Anticommutation bounds for the XYZ model on a three-bladed propeller of triangles

With Pauli matrices X, Y, Z on 7 sites, H is the sum of
XᵢXⱼ + 2YᵢYⱼ + 4ZᵢZⱼ on i–j = 1–2, 1–3, 1–4, 1–5, 1–6, 1–7, 2–3, 4–5, 6–7
Bound its lowest eigenvalue E₀.

Bounds, including those on the stars' eigenvalues, are rounded outwards (lower ones down, upper ones up). Percentages come from the printed bounds.

The 27 terms alone give E₀ ≥ −9×1 − 9×2 − 9×4 = −63. If strings P anticommute in pairs, (Σ cP)² = Σ c². Split H into such groups, and add up their minima:
  X₁X₂ + 2Y₁Y₃ + 4Z₂Z₃ ≥ −√21
  2Y₁Y₂ + 4Z₁Z₃ + X₂X₃ ≥ −√21
  4Z₁Z₂ + X₁X₃ + 2Y₂Y₃ ≥ −√21
  X₁X₄ + 2Y₁Y₅ + 4Z₄Z₅ ≥ −√21
  2Y₁Y₄ + 4Z₁Z₅ + X₄X₅ ≥ −√21
  4Z₁Z₄ + X₁X₅ + 2Y₄Y₅ ≥ −√21
  X₁X₆ + 2Y₁Y₇ + 4Z₆Z₇ ≥ −√21
  2Y₁Y₆ + 4Z₁Z₇ + X₆X₇ ≥ −√21
  4Z₁Z₆ + X₁X₇ + 2Y₆Y₇ ≥ −√21
So E₀ ≥ −9×√21 ≥ −41.244.

Or split H into stars, each with half of each of one site's bonds. Their lowest eigenvalues are at least −12.666 for {1} and −4.925 for {2…7}, so E₀ ≥ −42.216.

From above, take a stabilizer state with X₂X₃ = Y₂Y₃ = X₄X₅ = Y₄Y₅ = X₆X₇ = Y₆Y₇ = −1. Then Z₂Z₃ = −X₂X₃·Y₂Y₃ = −1, Z₄Z₅ = −X₄X₅·Y₄Y₅ = −1 and Z₆Z₇ = −X₆X₇·Y₆Y₇ = −1. The other 18 terms average 0, as each anticommutes with one of these (X₁X₂ with Y₂Y₃, Y₁Y₂ with X₂X₃, Z₁Z₂ with X₂X₃, X₁X₃ with Y₂Y₃, Y₁Y₃ with X₂X₃, Z₁Z₃ with X₂X₃, X₁X₄ with Y₄Y₅, Y₁Y₄ with X₄X₅, …). So E₀ ≤ −3×4 − 3×2 − 3×1 = −21.

Diagonalization certifies −21.00001 ≤ E₀ ≤ −20.99999. Relative to that upper bound, the groups are 96.4% off, the stars 101% and the stabilizer state <0.001%. A moment bound minimizes ⟨H⟩ requiring only ⟨O†O⟩ ≥ 0, for O in the span of 1 and:
  the 21 single Paulis (9 moments after symmetry): E₀ ≥ −31.501, 50% off
  the 27 terms, knowing only which anticommute (Lovász): E₀ ≥ −41.244, 96.4% off
  the terms, with their true products (24 moments): E₀ ≥ −21.00001, <0.001% off
  + all strings on a site or bond (33 moments): E₀ ≥ −21.00001, <0.001% off
  + products of touching terms (54 moments, 0.5 s): E₀ ≥ −21.00001, <0.001% off
  + products of any two terms (100 moments, 3 s): E₀ ≥ −21.00001, <0.001% off

Uncertified means of each type of term:
term | Lovász | last relaxation | a ground state
XX | −0.218 | −0.333 | −0.333
YY | −0.436 | −0.333 | −0.333
ZZ | −0.873 | −0.333 | −0.333